Temple and Schur bounds for Fe₄ as a sulfide-bridged chain

Sites 1, 4 are Fe³⁺ (s = 5/2); sites 2, 3 are Fe²⁺ (s = 2). H = Σ J Sᵢ·Sⱼ over 3 bonds (model values, cm⁻¹):
J = 130 on 1–2
J = 80 on 3–4
J = 50 on 2–3
Bound E(S), the lowest energy of total spin S, and find the ground state's spin.

Bounds are rounded outwards (lower ones down, upper ones up), and the squared elements w and the terms of Schur's sum are rounded up. Errors and differences come from the printed numbers.

With S(…) summing spins, H is H₀ = 130 S₁·S₂ + 80 S₃·S₄ plus V = 50 S₂·S₃. If S(1,2) and S(3,4) have spins a and b, H₀ has Kambe's levels ε = 65 a(a+1) + 40 b(b+1) − 1548.75. Also 50 S₂·S₃ ≥ −50×2×(2 + 1) = −300.

By Weyl, a sector's nth level is at least its nth ε − 300; ρ is this bound for n = 2. Its first Kambe state has ⟨H⟩ = η ≥ E, where each bond of V adds J × projection factors × the dot product of the groups it joins. V's squared elements w to other states follow from 6j symbols, and only nonzero ones are listed. Temple gives E ≥ η − Σw/(ρ − η) if η < ρ. The Schur complement gives E ≥ L if L < ρ and Σ w/(ε − 300 − L) ≤ η − L.

S = 0, 5 multiplets: (a, b) = (1/2, 1/2) at ε = −1470, (3/2, 3/2) at −1155, (5/2, 5/2) at −630, (7/2, 7/2) at 105, …
  η = −1470 + 50×(−4/3)×(−4/3)×(−3/4) = −4610/3, between −1536.67 and −1536.66, and ρ = −1455.
  To (3/2, 3/2) at −1155: w = 50²×98/9 < 27223
  Temple: E ≥ −1536.67 − 27223/81.66 ≥ −1870.1, worse than Weyl's −1770.
  Schur: L = −1665.9 works, as 27223/210.9 ≤ 129.09 ≤ 129.23.

S = 1, 13 multiplets: (a, b) = (1/2, 1/2) at ε = −1470, (1/2, 3/2) at −1350, (3/2, 1/2) at −1275, (3/2, 3/2) at −1155, …
  η = −1470 + 50×(−4/3)×(−4/3)×(1/4) = −13030/9, between −1447.778 and −1447.777, and ρ = −1650.
  To (1/2, 3/2) at −1350: w = 50²×224/81 < 6913.6
  To (3/2, 1/2) at −1275: w = 50²×224/81 < 6913.6
  To (3/2, 3/2) at −1155: w = 50²×490/81 < 15124
  Temple fails, as η ≥ ρ.
  Schur: L = −1700.7 works, as 6913.6/50.7 + 6913.6/125.7 + 15124/245.7 ≤ 136.363 + 55.001 + 61.555 = 252.919 ≤ 252.922.

S = 2, 18 multiplets: (a, b) = (1/2, 3/2) at ε = −1350, (3/2, 1/2) at −1275, (3/2, 3/2) at −1155, (1/2, 5/2) at −1150, …
  η = −1350 + 50×(−4/3)×(2/15)×(3/4) = −4070/3, between −1356.67 and −1356.66, and ρ = −1575.
  To (3/2, 1/2) at −1275: w = 50²×49/9 < 13612
  To (3/2, 3/2) at −1155: w = 50²×28/225 < 311.2
  To (1/2, 5/2) at −1150: w = 50²×64/25 = 6400
  To (3/2, 5/2) at −955: w = 50²×98/25 = 9800
  Temple fails, as η ≥ ρ.
  Schur: L = −1637.2 works, as 13612/62.2 + 311.2/182.2 + 6400/187.2 + 9800/382.2 ≤ 218.85 + 1.71 + 34.19 + 25.65 = 280.4 ≤ 280.53.

S = 3, 20 multiplets: (a, b) = (3/2, 3/2) at ε = −1155, (1/2, 5/2) at −1150, (3/2, 5/2) at −955, (5/2, 1/2) at −950, …
  η = −1155 + 50×(2/15)×(2/15)×(9/4) = −1153, and ρ = −1450.
  To (1/2, 5/2) at −1150: w = 50²×28/5 = 14000
  To (3/2, 5/2) at −955: w = 50²×64/625 = 256
  To (5/2, 1/2) at −950: w = 50²×28/5 = 14000
  To (5/2, 3/2) at −830: w = 50²×64/625 = 256
  To (5/2, 5/2) at −630: w = 50²×1296/625 = 5184
  Temple fails, as η ≥ ρ.
  Schur: L = −1500 works, as 14000/50 + 256/245 + 14000/250 + 256/370 + 5184/570 ≤ 280 + 1.05 + 56 + 0.7 + 9.1 = 346.85 ≤ 347. Weyl's −1455 is better.

Diagonalization certifies −1601.553 ≤ E(0) ≤ −1601.552. Errors from that upper end, relative to η − E ≈ −1536.66 + 1601.552 = 64.892, with Schur and Ritz keeping the lowest Kambe states exactly:
  Weyl: ≥ −1770 (260%)
  Temple: ≥ −1870.1 (414%)
  1 state: ≥ −1665.9 (99.2%), ≤ −1536.66 (100%)
  2 states: ≥ −1602.7 (1.8%), ≤ −1598.5 (4.7%)
  3 states: ≥ −1601.556 (<0.01%), ≤ −1601.525 (0.042%)
Second-order perturbation theory, −1536.66 − 27223/315 ≈ −1623.1, is too low by 33% of η − E.

For other spins Weyl gives E(4) ≥ −1255 from (3/2, 5/2), E(5) ≥ −975 from (3/2, 7/2), E(6) ≥ −650 from (5/2, 7/2), and no less for the rest. That leaves S = 0, 1 and 2 open. With every sector diagonalized, E(0) ≤ −1601.552 and any other spin has E ≥ −1567.41, so 0 is lowest, by at least 34.142 cm⁻¹.